A ground-state bootstrap for the XXZ chain

Each site n ∈ ℤ has a spin ½, with Pauli matrices Xₙ, Yₙ, Zₙ, and

H = Σₙ [XₙXₙ₊₁ + YₙYₙ₊₁ − 0.75 ZₙZₙ₊₁].

Without a trial state, bound ⟨XₙXₙ₊₁⟩ and the energy per site, e, in every translation-invariant ground state.

Bounds are rounded outwards (lower ones down, upper ones up). Widths and percentages come from the printed bounds.

A ground state is stationary and no local operator A can lower its energy, so ⟨[H, A]⟩ = 0 and ⟨A†[H, A]⟩ ≥ 0. Here

[H, Xₙ] = 2i(−Yₙ₋₁Zₙ − 0.75Zₙ₋₁Yₙ − 0.75YₙZₙ₊₁ − ZₙYₙ₊₁),
[H, Yₙ] = 2i(Xₙ₋₁Zₙ + 0.75Zₙ₋₁Xₙ + 0.75XₙZₙ₊₁ + ZₙXₙ₊₁),
[H, Zₙ] = 2i(−Xₙ₋₁Yₙ + Yₙ₋₁Xₙ + XₙYₙ₊₁ − YₙXₙ₊₁).

A semidefinite program over locally translation-invariant density matrices on three spins gives only ⟨XₙXₙ₊₁⟩ ≤ 1. Each line adds one equation, or the real part of one inequality, rescaled and with its strings translated to the origin. It was picked for its gain and brevity, from up to 12 violated ones tried at that step. Its value at the previous optimum and the program's new bound follow.
- A = 2Y₁ − iZ₁X₂: ⟨20X₁X₂ + 10Y₁Y₂ − 15Z₁Z₂ + 8X₁X₃⟩ ≤ −8 (was 28.00), and now ⟨XₙXₙ₊₁⟩ ≤ 0.495.
- A = Y₁ − Y₂: ⟨5X₁X₂ − 2Z₁Z₂⟩ ≤ 0 (was 0.96), and now ⟨XₙXₙ₊₁⟩ ≤ 0.372.
- A = 2Y₁ − iX₁Z₂ − iZ₁X₂: ⟨27X₁X₂ + 22Y₁Y₂ − 22Z₁Z₂ + 8X₁X₃ + 8Y₁Y₃ + 6Z₁Z₃⟩ ≤ −14 (was −11.71), and now ⟨XₙXₙ₊₁⟩ ≤ 0.332.
- A = Y₁ − 2Y₂ + iZ₁X₂: ⟨18X₁X₂ + 9Y₁Y₂ − 10Z₁Z₂ − 4X₁X₃ + 6Z₁Z₃⟩ ≤ −2 (was −1.13), and now ⟨XₙXₙ₊₁⟩ ≤ 0.300.

Starting afresh from e ≤ 1.839:
- A = Z₁ − Z₂ + 2iY₁X₂: ⟨7X₁X₂ + 7Y₁Y₂ − 7Z₁Z₂ + 2X₁X₃ + 2Y₁Y₃⟩ ≤ −4 (was 15.45), and now e ≤ 0.001.
- A = X₁X₂ + Y₁Y₂ + 2Z₁Z₂: ⟨10X₁X₂ + 10Y₁Y₂ − 3Z₁Z₂ − 8X₁X₃ − 8Y₁Y₃ + 3Z₁Z₃⟩ ≤ 0 (was 13.00), and now e ≤ −0.362.
- A = X₁X₂ − Y₁Y₂: ⟨2X₁X₂ + 2Y₁Y₂ − 3Z₁Z₂ − 3Z₁Z₃⟩ ≤ 0 (was 1.63), and now e ≤ −0.372.
No short condition was found that clearly improves ⟨XₙXₙ₊₁⟩ ≥ −1.

The state may be averaged over complex conjugation and over the Pauli strings that commute with H, which settles many equations. With the remaining ones that fit the window (for single strings A within it), and the inequalities of all A on k adjacent spins, the bounds are as follows. Widths are those of e, relative to the estimate |e| ≈ 1.03525 from the trial state below.

spins | k | equations | ⟨XₙXₙ₊₁⟩ | e | width / |e| | time
3 | 2 | 0 | −0.998 to 0.257 | −1.089 to −0.422 | 64% | 0.08 s
4 | 3 | 6 | −0.986 to 0.050 | −1.089 to −0.647 | 43% | 0.2 s
5 | 4 | 18 | −0.969 to −0.167 | −1.060 to −0.817 | 23% | 4 s
6 | 4 | 96 | −0.951 to −0.201 | −1.060 to −0.844 | 21% | 8 s

A matrix-product state of bond dimension 32 has ⟨XₙXₙ₊₁⟩ = −0.6403 and proves e ≤ −1.03525. On six spins:

conditions | ⟨XₙXₙ₊₁⟩
equations only | −0.951 to 0.862
equations, k = 1 | −0.951 to 0.328
equations, k = 2 | −0.951 to 0.210
equations, k = 3 | −0.951 to 0.041
equations, k = 4 | −0.951 to −0.201
e ≤ −1.03525 only | −0.950 to −0.206
equations, k = 4, e ≤ −1.03525 | −0.877 to −0.312

On six spins positivity alone gives e ≥ −1.060, and commutators add nothing to these digits. Without a trial state, the best bounds are −0.951 ≤ ⟨XₙXₙ₊₁⟩ ≤ −0.201 and −1.060 ≤ e ≤ −0.844. They come from the first table's row for six spins. The programs' certificates are not printed.